Weighted Anderson clusters for the spin-(½, 1) Heisenberg chain with four-spin exchange

Each cell n ∈ ℤ has spins aₙ and bₙ of lengths ½ and 1 (ħ = 1), and

H = Σₙ [aₙ·bₙ + bₙ·aₙ₊₁ − 0.25 [(aₙ·bₙ)(aₙ₊₁·bₙ₊₁) + (bₙ·aₙ₊₁)(bₙ₊₁·aₙ₊₂)]].

Bound the ground-state energy per cell, e, by sharing each coupling among its copies in a finite cluster, equally and then optimally.

Gaps come from the printed, rounded bounds.

If the translates of K add up to H, then e is at least K's lowest level. All bounds are verified and rounded outwards. On the consecutive sites b₁, a₂, b₂, a₃, b₃ (written b₁…b₃), equal shares give

K = (1/2) (a₂·b₂ + a₃·b₃ + b₁·a₂ + b₂·a₃) − (1/4) [(a₂·b₂)(a₃·b₃) + (b₁·a₂)(b₂·a₃)].

The sectors of K begin at −1.335 for total spin 0 (4 multiplets), −1.580 for 1 (9), −1.7751 for 2 (8), −0.168 for 3 (4) and 0.875 for 4 (1). So e ≥ −1.776.

The lowest multiplet has ⟨a₂·b₂⟩ = −0.709 and ⟨a₃·b₃⟩ = −0.759; ⟨b₁·a₂⟩ = −0.759 and ⟨b₂·a₃⟩ = −0.709. To first order, moving part of a positive coupling to a copy with a higher mean raises the level. Optimizing and rounding gives

K = 0.55 a₂·b₂ + 0.45 a₃·b₃ + 0.45 b₁·a₂ + 0.55 b₂·a₃ − 0.25 (a₂·b₂)(a₃·b₃) − 0.25 (b₁·a₂)(b₂·a₃).

The sectors of K begin at −1.375 for total spin 0, −1.585 for 1, −1.7732 for 2, −0.207 for 3 and 0.875 for 4. So e ≥ −1.774.

Matrix-product states of bond dimension χ give e ≤ −1.719 (χ = 2), −1.7347 (χ = 4) and −1.7352 (χ = 8 to 48). For 8 of the 13 clusters tried, picked by their results, the table has the lower bound with equal shares, that level's total spin, and the bound with optimized shares. A gap is the distance to −1.7352 as a fraction of |e| ≈ 1.7352.

cluster | spins | states | equal shares | total spin | gap | optimized | gap | time
b₁…b₃ | 5 | 108 | −1.776 | 2 | 2.4% | −1.774 | 2.2% | 0.03 s
a₁…b₃ | 6 | 216 | −1.863 | 3/2 | 7.4% | −1.773 | 2.2% | 0.09 s
b₁…b₄ | 7 | 648 | −1.760 | 5/2 | 1.4% | −1.749 | 0.80% | 0.5 s
a₁…b₄ | 8 | 1296 | −1.826 | 2 | 5.2% | −1.748 | 0.74% | 0.8 s
a₁…a₅ | 9 | 2592 | −1.877 | 3/2 | 8.2% | −1.748 | 0.74% | 2 s
b₁…b₅ | 9 | 3888 | −1.753 | 3 | 1.0% | −1.7423 | 0.41% | 9 s
a₁…b₅ | 10 | 7776 | −1.805 | 5/2 | 4.0% | −1.7421 | 0.40% | 11 s
a₁…a₆ | 11 | 15552 | −1.847 | 2 | 6.4% | −1.7420 (unconverged) | 0.39% | 16 s

So −1.7420 ≤ e ≤ −1.7352. The lower bound comes from the row a₁…a₆, by a separate certificate that is not printed. Optimized, b₁…b₄ already beats the −1.753 of nine spins with equal shares. On a₁…a₅ optimizing gains 0.129. With the rest kept equal, reweighting aₙ·bₙ and bₙ·aₙ₊₁ alone recovers 89% of the unrounded gain; (aₙ·bₙ)(aₙ₊₁·bₙ₊₁) and (bₙ·aₙ₊₁)(bₙ₊₁·aₙ₊₂) alone, 46% (separate gains need not add up).

On a₁…b₅, the rounded shares below, listed from left to right, prove e ≥ −1.7425. This cluster's −1.7421 in the table above uses the shares before rounding. At the optimum, some state of the lowest level gives all copies of a term one mean. The means are uncertified.

term | copies' means at equal shares | new shares | common mean at the optimum | trial state
aₙ·bₙ | −0.97, −0.67, −0.61, −0.62, −0.68 | 0, 0.2, 0.64, 0.3, −0.14 | −0.726 | −0.725
bₙ·aₙ₊₁ | −0.75, −0.82, −0.82, −0.79 | −0.13, 0.31, 0.64, 0.18 | −0.727 | −0.725
(aₙ·bₙ)(aₙ₊₁·bₙ₊₁) | 0.68, 0.46, 0.44, 0.49 | 0, 0.15, −0.12, −0.28 | 0.577 | 0.571
(bₙ·aₙ₊₁)(bₙ₊₁·aₙ₊₂) | 0.66, 0.70, 0.69 | −0.28, −0.12, 0.15 | 0.579 | 0.571

Periodic rings have the uncertified energies per cell −1.7390 for 4 cells (inside [−1.7420, −1.7352]), −1.7362 for 5 (inside) and −1.7355 for 6 (inside).

With coupling J on (aₙ·bₙ)(aₙ₊₁·bₙ₊₁) and (bₙ·aₙ₊₁)(bₙ₊₁·aₙ₊₂), the cluster b₁…b₃ has these rounded best shares. The upper bounds use χ ≤ 16.

J | equal-share bound | shares of aₙ·bₙ | bₙ·aₙ₊₁ | e ≥ | e ≤
−0.125 | −1.624 | 0.54, 0.46 | 0.46, 0.54 | −1.622 | −1.593
−0.375 | −1.931 | 0.55, 0.45 | 0.45, 0.55 | −1.930 | −1.878
−0.5 | −2.091 | 0.55, 0.45 | 0.45, 0.55 | −2.089 | −2.023
−0.75 | −2.417 | 0.55, 0.45 | 0.45, 0.55 | −2.416 | −2.316